Local energies for Rydberg atoms with blockade on a cube

The bonds ⟨ij⟩ are 1–2, 1–4, 1–5, 2–3, 2–6, 3–4, 3–7, 4–8, 5–6, 5–8, 6–7, 7–8. Each atom is 0 or 1 (excited, at energy δ), and bonded atoms are never both excited. Each allowed flip has amplitude −g. Enclose the lowest eigenvalue E₀ for
  (a) g = 1; δ = 4
  (b) g = 2; δ = 1

Bounds are rounded outwards (lower ones down, upper ones up). Percentages come from the rounded numbers as printed.

(a) No off-diagonal element is positive, so by Perron–Frobenius some ground state is nonnegative and has every symmetry. Up to the site permutations (1 2 3 7 8 5)(4 6), (1 3)(5 7) and (1 6)(4 7), the amplitudes (with their weights) are ψ₁ on 00000000 (1), ψ₂ on 10000000 (8), ψ₃ on 10100000 (12), ψ₄ on 10000010 (4), ψ₅ on 10100100 (8), ψ₆ on 10100101 (2). The weight w counts the configurations that share an amplitude. H is symmetric for the squared norm Σ wψ², and ⟨H⟩ = Σ wψ(Hψ)/Σ wψ². On the amplitudes, H acts as
  (Hψ)₁ = −8ψ₂
  (Hψ)₂ = −ψ₁ + 4ψ₂ − 3ψ₃ − ψ₄
  (Hψ)₃ = −2ψ₂ + 8ψ₃ − 2ψ₅
  (Hψ)₄ = −2ψ₂ + 8ψ₄
  (Hψ)₅ = −3ψ₃ + 12ψ₅ − ψ₆
  (Hψ)₆ = −4ψ₅ + 16ψ₆
The row sums are −8, −1, 4, 6, 8, 12, so E₀ ≥ −8 (Gershgorin).

For any positive ψ, the lowest level is a weighted average of the entry-by-entry ratios Hψ/ψ, as the overlap of ψ with that nonnegative ground state shows. So the least ratio is a lower bound (Barta), while ⟨H⟩ is an upper bound. ψ = (6, 2, 1, 1, 1, 1) gives Hψ = (−16, −2, 2, 4, 8, 12), with ratios of about −2.67, −1, 2, 4, 8, 12. The least gives E₀ ≥ −8/3 ≥ −2.6667, and ⟨H⟩ = (−96 − 32 + 24 + 16 + 64 + 24)/(36 + 32 + 12 + 4 + 8 + 2) = 0.

ψ = (13, 3, 1, 1, 1, 1) gives Hψ = (−24, −5, 0, 2, 8, 12), with ratios of about −1.85, −1.67, 0, 2, 8, 12. The least gives E₀ ≥ −24/13 ≥ −1.8462, and ⟨H⟩ = (−312 − 120 + 8 + 64 + 24)/(169 + 72 + 12 + 4 + 8 + 2) = −112/89 ≤ −1.2584.

ψ = (86, 18, 4, 4, 1, 1) gives Hψ = (−144, −30, −6, −4, −1, 12), with ratios of about −1.67, −1.67, −1.5, −1, −1, 12. The least gives E₀ ≥ −72/43 ≥ −1.6745, and ⟨H⟩ = (−12384 − 4320 − 288 − 64 − 8 + 24)/(7396 + 2592 + 192 + 64 + 8 + 2) = −2840/1709 ≤ −1.6617.

Hence −1.6745 ≤ E₀ ≤ −1.6617, a gap of 0.77% of the trial energy's depth below the best unsymmetrized configuration (at 0). Numerically (uncertified) E₀ ≈ −1.6644, so the lower bound has 79% of the slack.

(b) Now
  (Hψ)₁ = −16ψ₂
  (Hψ)₂ = −2ψ₁ + ψ₂ − 6ψ₃ − 2ψ₄
  (Hψ)₃ = −4ψ₂ + 2ψ₃ − 4ψ₅
  (Hψ)₄ = −4ψ₂ + 2ψ₄
  (Hψ)₅ = −6ψ₃ + 3ψ₅ − 2ψ₆
  (Hψ)₆ = −8ψ₅ + 4ψ₆
The row sums are −16, −9, −6, −2, −5, −4, so E₀ ≥ −16.

ψ = (6, 3, 2, 2, 2, 2) gives Hψ = (−48, −25, −16, −8, −10, −8), with ratios of about −8, −8.33, −8, −4, −5, −4. The least gives E₀ ≥ −25/3 ≥ −8.3334, and ⟨H⟩ = (−288 − 600 − 384 − 64 − 160 − 32)/(36 + 72 + 48 + 16 + 32 + 8) = −382/53 ≤ −7.2075.

ψ = (66, 31, 18, 13, 12, 9) gives Hψ = (−496, −235, −136, −98, −90, −60), with ratios of about −7.52, −7.58, −7.56, −7.54, −7.5, −6.67. The least gives E₀ ≥ −235/31 ≥ −7.5807, and ⟨H⟩ = (−32736 − 58280 − 29376 − 5096 − 8640 − 1080)/(4356 + 7688 + 3888 + 676 + 1152 + 162) ≤ −7.5442.

Hence −7.5807 ≤ E₀ ≤ −7.5442, a gap of 0.48% of the trial energy's depth below the best unsymmetrized configuration (at 0). Numerically E₀ ≈ −7.5451, so the lower bound has 98% of the slack.